Cutting the dianion of docosaundecaene into fragments: lower bounds in the Hubbard model

The neutral parent is C₂₂H₂₄, with the SMILES C=CC=CC=CC=CC=CC=CC=CC=CC=CC=CC=C. Its 22 carbons, numbered in that order, have one π orbital each, and the 21 bonds are 1–2–…–22. The Hamiltonian is H = −t Σ hᵢⱼ + U Σ nᵢ↑nᵢ↓, where hᵢⱼ = Σσ (c†ᵢσ cⱼσ + h.c.) hops along a bond. Here t = 1 and U = 12, so energies are in units of t.

We bound E₀, the lowest energy of this finite lattice model with 24 π electrons, using interacting pieces of at most four atoms.

Bounds are rounded outwards (lower ones down, upper ones up, after a tiny safety margin that can shift even round values). Gaps and percentages come from the printed numbers.

From above, the best determinant found, with Sᶻ = 2, gives 18.431 and a matrix-product state of bond dimension 300 gives E₀ ≤ 15.786, with a hopping energy of −12.3. For a lower bound, put xᵢ = nᵢ − 1 and qᵢ = xᵢ²/2. Since Σxᵢ = 2, the on-site terms equal 12Σqᵢ + 12, and any multiple μ(Σxᵢ − 2) can be subtracted. If H is cut into pieces, E₀ is at least the sum of their lowest eigenvalues, each taken over all electron numbers N and spins S (Anderson's bound).

Start with the bonds. Each term is shared equally among those of the 21 pieces that contain it. Here μ = 5.4, which leaves a constant of 22.8. Like pieces share a row.

piece | how many | N, S | energy ≥
−h₁₂ + 12q₁ + 6q₂ − 5.4x₁ − 2.7x₂ | 2 | 3, 1/2 | −0.562
−h₂₃ + 6(q₂ + q₃) − 2.7(x₂ + x₃) | 19 | 3, 1/2 | −0.701

So E₀ ≥ 22.8 − 2×0.562 − 19×0.701 = 8.357. The pieces' ground states disagree: ⟨q₂⟩ is 0.250 in {2, 3} but 0.287 in {1, 2} (the symmetry-averaged trial state has 0.035). Moving a little of a term to the piece where it contributes the higher energy raises the sum.

The next table tunes the shares, then adds a free-electron piece that spans the whole graph (its minimum is −Σ|one-electron levels|), and then lets overlapping pieces trade terms Sᵢ·Sⱼ, xᵢxⱼ and longer hops that cancel in the sum. Each entry has its own tuned μ. A piece that lies inside a larger one is dropped.

pieces | how many | atoms in each | equal | tuned | free piece | trades | gap/hopping energy | seconds
bonds | 21 | 2 | 10.00 | 10.01 | 10.01 | 10.01 | 47% | 2.1
stars (an atom and its neighbours) | 20 | 3 | 13.51 | 14.01 | 14.01 | 14.01 | 14% | 3.5
connected sets of four | 19 | 4 | 13.92 | 14.80 | 14.80 | 14.83 | 7.8% | 7.3

For the connected sets of four, the three steps remove 47%, 0% and 2% of the equal shares' gap.

Here is a whole certificate on the connected sets of four, with the shares from the column “tuned” rounded. Here μ = 4.48, which leaves a constant of 20.96. Copies are images under the twofold symmetry of H. A piece's slack is its mean in the symmetry-averaged trial state less its bound.

piece | copies | N, S | energy ≥ | slack
−(h₁₂ + h₂₃) − 0.48h₃₄ + 12q₁ + 11.99q₂ + 8.53q₃ + 3.21q₄ − 4.48(x₁ + x₂) − 3.19x₃ − 1.36x₄ | 2 | 5, 1/2 | −0.667 | 0.056
0.01(q₂ + q₅) + 0.02(q₃ + q₄) − 0.01(x₃ + x₄) | 2 | tie, 4 to 6 electrons | −0.001 | 0.003
−0.52h₃₄ − 0.81h₄₅ − 0.43h₅₆ + 3.45q₃ + 7.58q₄ + 7.36q₅ + 2.72q₆ − 1.28x₃ − 2.67x₄ − 2.79x₅ − 1.07x₆ | 2 | 5, 1/2 | −0.529 | 0.089
−0.19h₄₅ − 0.32h₅₆ − 0.21h₆₇ + 1.19q₄ + 3.06q₅ + 3.05q₆ + 1.41q₇ − 0.44x₄ − 1.11x₅ − 1.13x₆ − 0.56x₇ | 2 | 5, 1/2 | −0.216 | 0.040
−0.25h₅₆ − 0.45h₆₇ − 0.26h₇₈ + 1.57q₅ + 4.06q₆ + 4.21q₇ + 1.67q₈ − 0.58x₅ − 1.47x₆ − 1.57x₇ − 0.64x₈ | 2 | 4, 0 | −0.289 | 0.050
−0.34h₆₇ − 0.53h₇₈ − 0.32h₈₉ + 2.17q₆ + 5.11q₇ + 4.94q₈ + 2.02q₉ − 0.81x₆ − 1.88x₇ − 1.85x₈ − 0.78x₉ | 2 | 5, 1/2 | −0.366 | 0.066
−0.21h₇₈ − 0.37h₈₉ − 0.23h₉,₁₀ + 1.27q₇ + 3.43q₈ + 3.56q₉ + 1.48q₁₀ − 0.47x₇ − 1.26x₈ − 1.33x₉ − 0.57x₁₀ | 2 | 5, 1/2 | −0.245 | 0.046
−0.31h₈₉ − 0.51h₉,₁₀ − 0.29h₁₀,₁₁ + 1.96q₈ + 4.79q₉ + 4.72q₁₀ + 1.82q₁₁ − 0.73x₈ − 1.76x₉ − 1.75x₁₀ − 0.69x₁₁ | 2 | 4, 0 | −0.335 | 0.064
−0.26h₉,₁₀ − 0.44h₁₀,₁₁ − 0.27h₁₁,₁₂ + 1.63q₉ + 4.14q₁₀ + 4.19q₁₁ + 1.72q₁₂ − 0.61x₉ − 1.54x₁₀ − 1.56x₁₁ − 0.65x₁₂ | 2 | 5, 1/2 | −0.294 | 0.062
−0.27(h₁₀,₁₁ + h₁₂,₁₃) − 0.46h₁₁,₁₂ + 1.66(q₁₀ + q₁₃) + 4.27(q₁₁ + q₁₂) − 0.62(x₁₀ + x₁₃) − 1.58(x₁₁ + x₁₂) | 1 | 4, 0 | −0.305 | 0.061

So E₀ ≥ 20.96 − 2×0.667 − 2×0.001 − 2×0.529 − 2×0.216 − 2×0.289 − 2×0.366 − 2×0.245 − 2×0.335 − 2×0.294 − 0.305 = 14.771. The slacks of all copies add up to 1.013, which is this certificate's gap up to rounding, and 18% of that lies in the piece on {3, 4, 5, 6} and its image. The best entry in the table of all the cuts gives 14.83 ≤ E₀ ≤ 15.786.